Li₂⁵⁺ at a bond length of 0.6: from a local energy fitted at a few configurations to a proof

An electron moves around two fixed nuclei on the z axis: A, of charge 3, at z = −0.3, and B, of charge 3, at z = 0.3. Its distances are a from A and b from B. E is the ground-state energy. In atomic units, without the constant Coulomb energy between A and B,
  H = −∇²/2 + V, with V = −3/a − 3/b.
A large variational calculation gives E ≈ −10.40228 (computed), and the continuum starts at 0. The task is to prove a lower bound without a basis set.

Use the prolate spheroidal coordinates λ = 5(a + b)/3 and μ = 5(a − b)/3, and let p = λ² − μ², so that λ ≥ 1, −1 ≤ μ ≤ 1 and V = −20λ/p. The lowest state is unique and has no nodes, so it is a function of λ and μ that is even in μ. With Δ = ∇²,
  |∇λ|² = 100(λ² − 1)/(9p), |∇μ|² = 100(1 − μ²)/(9p), ∇λ·∇μ = 0, Δλ = 200λ/(9p), Δμ = −200μ/(9p).

The local energy of φ = exp(−S) is
  W = Hφ/φ = V + ΔS/2 − |∇S|²/2.
For any state ψ of this form, integration by parts gives ⟨ψ|H − W|ψ⟩ = ∫|∇ψ − ψ∇φ/φ|²/2 ≥ 0, so E ≥ inf W (Barta's inequality). Here S must be finite inside the region. It may have cusps, but no kink across a surface, which would add a delta function to W. It is easy to choose the coefficients that maximize the lowest W on a sample of configurations, but that proves nothing, since the optimum tends to push W down wherever it is not sampled. So minimize W numerically to find a counterexample, a simple configuration where W is lower, add it to the sample, and optimize again. The coefficients are rounded one at a time, optimizing the rest again. Rounding can lower W a little. The final bound is a round number just below inf W, and its gap to E comes from the printed numbers. Where W can diverge, the constraint is that its leading coefficient is not negative. Limits are for ε → 0⁺.

Take S = αλ + β(ln(4 + μ) + ln(4 − μ)) + γμ⁴, for which
  W = −50α²(λ² − 1)/(9p) + 20(5α − 9)λ/(9p) + 200γμ²(1 − μ²)/(3p) − 400γμ⁴/(9p) − 100βμ/(9p(4 + μ)) − 50β(1 − μ²)/(9p(4 + μ)²) + 100βμ/(9p(4 − μ)) − 50β(1 − μ²)/(9p(4 − μ)²) − 50(1 − μ²)(4γμ³ + β/(4 + μ) − β/(4 − μ))²/(9p).
The last two terms of S were picked by scanning about 20 simple ones, with constants sized from the variational wave function. That scan already optimized S over all configurations, and proved E ≥ −10.62 with
  S = 1.24λ + 5.51(ln(4 + μ) + ln(4 − μ)) + 0.032μ⁴.
Here the coefficients are found again from a sample, and the known optimum's gap to E sets how finely to round, and when to stop.

Begin with a sample of typical configurations, drawn at random from the variational wave function and moved to the nearest points of a coarse grid:
  λ = 1.5, μ = 0 (in the midplane): W = −250α²/81 + 200α/27 − 25β/81 − 40/3
  λ = 1.2, μ = 1 (on the axis, 0.060 from B): W ≈ −54.55 + 30.3α + 3.367β − 101γ − (2.357α)²
  λ = 1.2, μ = 0.5 (0.21 from B): W ≈ −20.17 + 11.2α − 0.1623β + 8.17γ − (1.433α)² − (0.1188β − 0.9356γ)²
  λ = 1.5, μ = 0.5 (0.30 from B): W ≈ −15 + 8.333α − 0.09658β + 4.861γ − (1.863α)² − (0.09164β − 0.7217γ)²

Round 1. The best coefficients for the sample are about γ = 0.041, β = 5.3 and α = 1.32, and the lowest W in it is then −10.57.
A counterexample is λ = 2, μ = 1 (on the axis, 0.30 from B), where
  W = −50α²/9 + 200α/27 + 40β/81 − 400γ/27 − 40/3.
With these coefficients that is −11.23. Add it to the sample.

Round 2. The best coefficients for the sample are about γ = 0.036, β = 5.47 and α = 1.25, and the lowest W in it is then −10.59.
A counterexample is λ = 1.5, μ = 1 (on the axis, 0.15 from B), where
  W = −50α²/9 + 40α/3 + 32β/27 − 320γ/9 − 24.
With these coefficients that is −10.81. Add it to the sample.

Round 3. The best coefficients for the sample are about γ = 0.033, β = 5.54 and α = 1.22, and the lowest W in it is then −10.61.
A counterexample is λ = 1.4, μ = 1 (on the axis, 0.12 from B), where
  W = −50α²/9 + 875α/54 + 125β/81 − 1250γ/27 − 175/6.
With these coefficients that is −10.65. Add it to the sample.

Round 4. The best coefficients for the sample are about γ = 0.033, β = 5.54 and α = 1.24, and the lowest W in it is then −10.616.
No configuration is much lower now. With S = 1.24λ + 5.54(ln(4 + μ) + ln(4 − μ)) + 0.033μ⁴, the inequality W ≥ −10.62, with its denominators cleared, was verified rigorously for all configurations by Bernstein subdivision. That proves E ≥ −10.62, which leaves a gap of 0.22 to the computed E. This bound is the same as the one that the scan had already proved. Without rounding, the lowest W in the sample could reach −10.613 (computed). So no coefficients can give more than about that, and the rest of the gap needs more terms.